Two-dimensional H₂⁺ at a bond length of 1.5 in a trap: finding a lower bound with a short, complete proof

An electron moves in the xz plane around two fixed nuclei on the z axis: A, of charge 1, at z = −0.75, and B, of charge 1, at z = 0.75. Its distances are a from A, b from B and r from the origin. A harmonic trap of frequency 4 is centred on the origin. E is the ground-state energy. In atomic units, without the constant Coulomb energy between A and B,
  H = −∇²/2 + V, with V = −1/a − 1/b + 8r².
A large variational calculation gives E ≈ 0.55689 (computed). The task is to prove a lower bound without a basis set.

Use the elliptic coordinates λ = 2(a + b)/3 and μ = 2(a − b)/3, and let p = λ² − μ², so that λ ≥ 1, −1 ≤ μ ≤ 1 and V = 9(−1 + λ² + μ²)/2 − 8λ/(3p). The lowest state is unique and has no nodes, so it is a function of λ and μ that is even in μ. With Δ = ∇²,
  |∇λ|² = 16(λ² − 1)/(9p), |∇μ|² = 16(1 − μ²)/(9p), ∇λ·∇μ = 0, Δλ = 16λ/(9p), Δμ = −16μ/(9p).

The local energy of φ = exp(−S) is
  W = Hφ/φ = V + ΔS/2 − |∇S|²/2.
For any state ψ of this form, integration by parts gives ⟨ψ|H − W|ψ⟩ = ∫|∇ψ − ψ∇φ/φ|²/2 ≥ 0, so E ≥ inf W (Barta's inequality). Here S must be finite inside the region. It may have cusps, but no kink across a line, which would add a delta function to W. To be checked by hand, the proof must be short, so allow at most 25 terms in the numerator of W minus a constant, as one fraction in λ and μ. Limits are for ε → 0⁺. Proved bounds are rounded outwards.

A beam search adds simple terms to S one at a time, within that limit, with constants sized from the variational calculation. At each step it keeps up to three forms of S, judged by their gap to the computed E and the length of the numerator, and in all it tries about 170. The steps below retrace the winning form, and show in hindsight that all but the last fall short of the final bound. Each new term is compared with others that are picked afterwards, from those that do clearly worse, or from the best few of those that are too long for the search.

Start with S = αλ, for which
  W = −8α²(λ² − 1)/(9p) + 9(−1 + λ² + μ²)/2 + 8(α − 3)λ/(9p).
A search over simple configurations finds one that bounds inf W from above.
  At λ = 1.1, μ = 1 (on the axis, 0.075 from B), W is W₁ = −8α²/9 + 880α/189 − 107393/12600.
So inf W ≤ W₁, which is concave. Whatever the coefficients, that is at most −2.4.

Some candidates for a term βf, with all the coefficients optimized (computed):
  f | terms in the numerator | best β | inf W
  λμ² | 9 | −0.19 | −0.8
  1/λ² | 11 | 0.37 | −1.6
  μ⁴ | 8 | −0.12 | −0.4
The winning form has f = μ⁴, for which Δf = 64(3μ² − 4μ⁴)/(9p), so that S = αλ + βμ⁴ and
  W = −8α²(λ² − 1)/(9p) + 9(−1 + λ² + μ²)/2 + 8(α − 3)λ/(9p) + 32βμ²(1 − μ²)/(3p) − 32βμ⁴/(9p) − 128β²μ⁶(1 − μ²)/(9p).
A search over simple configurations finds one that bounds inf W from above.
  At λ = 1.1, μ = 0 (in the midplane), W is W₁ = −56α²/363 + 80α/99 − 9763/6600.
So inf W ≤ W₁, which is concave. Whatever the coefficients, that is at most −0.42.

Some candidates for a term γf, with all the coefficients optimized (computed):
  f | terms in the numerator | best γ | inf W
  μ²/(0.5 + λ) | 29 | 0.57 | 0.05
  μ⁴/λ | 17 | no gain (meaning under about 1% of what is left to gain)
  ln(3 − μ²) | 16 | −1.0 | 0.02
  μ²/λ² | 15 | 0.30 | −0.11
  μ² | 8 | 0.33 | 0.04
  μ⁶ | 10 | no gain
  ln(2 + λ² − μ²) | 27 | −0.99 | −0.04
  ln(λ² + μ²) | 25 | 0.40 | −0.10
Another candidate within the limit, μ²/(1 + λ), does better at this step. But the winning form has f = μ², for which Δf = 32(1 − 2μ²)/(9p), so that S = αλ + βμ⁴ + γμ² and
  W = 16γ(1 − μ²)/(9p) − 8α²(λ² − 1)/(9p) + 9(−1 + λ² + μ²)/2 + 8(α − 3)λ/(9p) + 32βμ²(1 − μ²)/(3p) − 16γμ²/(9p) − 32βμ⁴/(9p) − 8(1 − μ²)(2γμ + 4βμ³)²/(9p).
A search over simple configurations finds a few that bound inf W from above.
  At λ = 1.1, μ = 1 (on the axis, 0.075 from B), W is W₁ = −8α²/9 + 880α/189 − 3200β/189 − 1600γ/189 − 107393/12600.
  At λ = 1.1, μ = 0.5 (0.45 from B), W is W₂ = −7α²/36 − 25β²/144 − 25βγ/36 − 25γ²/36 + 55α/54 + 50β/27 + 25γ/27 − 887/900.
So inf W ≤ 7W₁/71 + 64W₂/71 = −56α²/213 − 100β²/639 − 400βγ/639 − 400γ²/639 + 880α/639 − 73643/42600, which is concave. Whatever the coefficients, that is at most 0.08.

Some candidates for a term δf, with all the coefficients optimized (computed):
  f | terms in the numerator | best δ | inf W
  ln(λ² + μ²) | 25 | −0.13 | 0.06
  ln(2 + λ + μ) + ln(2 + λ − μ) | 35 | −3.9 | 0.18
  μ⁴/λ | 17 | 0.12 | 0.05
  λμ² | 13 | no gain
  ln(0.5 + λ²) | 20 | −4.1 | 0.51
  λ² | 9 | 1.0 | 0.52
The winning form has f = λ², for which Δf = 32(2λ² − 1)/(9p), so that S = αλ + βμ⁴ + γμ² + δλ².
The optimum has α ≈ 0.675, β ≈ −0.307, γ ≈ 0.470 and δ ≈ 1.02. To leave room to round the coefficients, aim for E ≥ 0.514. No short proof of that is found, so settle for E ≥ 0.5.

Round the coefficients to fractions one at a time, optimizing the rest again. Repeat with larger denominators, and keep the shortest proof found. With S = 0.67λ − 0.31μ⁴ + 0.47μ² + 1.02λ²,
  p(V − 0.5) = −8λ/3 − 5λ² + 9λ⁴/2 + 5μ² − 9μ⁴/2
  pΔS/2 = −136/75 + 134λ/225 + 272λ²/75 + 188/225 − 224μ²/45 + 992μ⁴/225
  p|∇S|²/2 = 8(0.67 + 2.04λ)²(λ² − 1)/9 + 8(1 − μ²)(0.94μ − 1.24μ³)²/9
The variables separate, as p(W − 0.5) = F + G with
  F = −136/75 − 466λ/225 − 103λ²/75 + 9λ⁴/2 − 8(0.67 + 2.04λ)²(λ² − 1)/9
  G = 188/225 + μ²/45 − 41μ⁴/450 − 8(1 − μ²)(0.94μ − 1.24μ³)²/9
Numerically, F is lowest near λ = 1.00, at −0.7578, and G near μ = 1.00, at 0.7667. As p > 0, it is enough to prove F ≥ −0.76 and G ≥ 0.76.
Clearing the denominators of F,
  N = 11250(0.76 + F) = −7361 + 4036λ + 21677λ² − 27336λ³ + 9009λ⁴
Put λ = 1 + v, with v ≥ 0. Then
  N = 25 + 1418v − 6277v² + 8700v³ + 9009v⁴
Rounding each coefficient down gives N ≥ 25Q, where
  Q = 1 + 56v − 252v² + 348v³ + 360v⁴
    Its terms come closest to cancelling near v = 0.33, so try simple squares, including some that are small there, and choose among them by linear programming:
    = v(1 − 3v)²(50 + 17v) + 1 + 6v + 31v² + 207v⁴
Clearing the denominators of G,
  M = 11250(G − 0.76) = 850 − 8586μ² + 31123μ⁴ − 38688μ⁶ + 15376μ⁸
Using the symmetry, take 0 ≤ μ ≤ 1. Then
  M = 33(5 − 26μ² + 21μ⁴)² + 1112μ⁴(1 − μ²) + (1 − μ²)²(3 + 770μ⁴) + 22 + 53μ⁸
In the final forms, every term is a product of squares and of factors that are nonnegative in the allowed ranges, so W ≥ 0.5 everywhere, and E ≥ 0.5.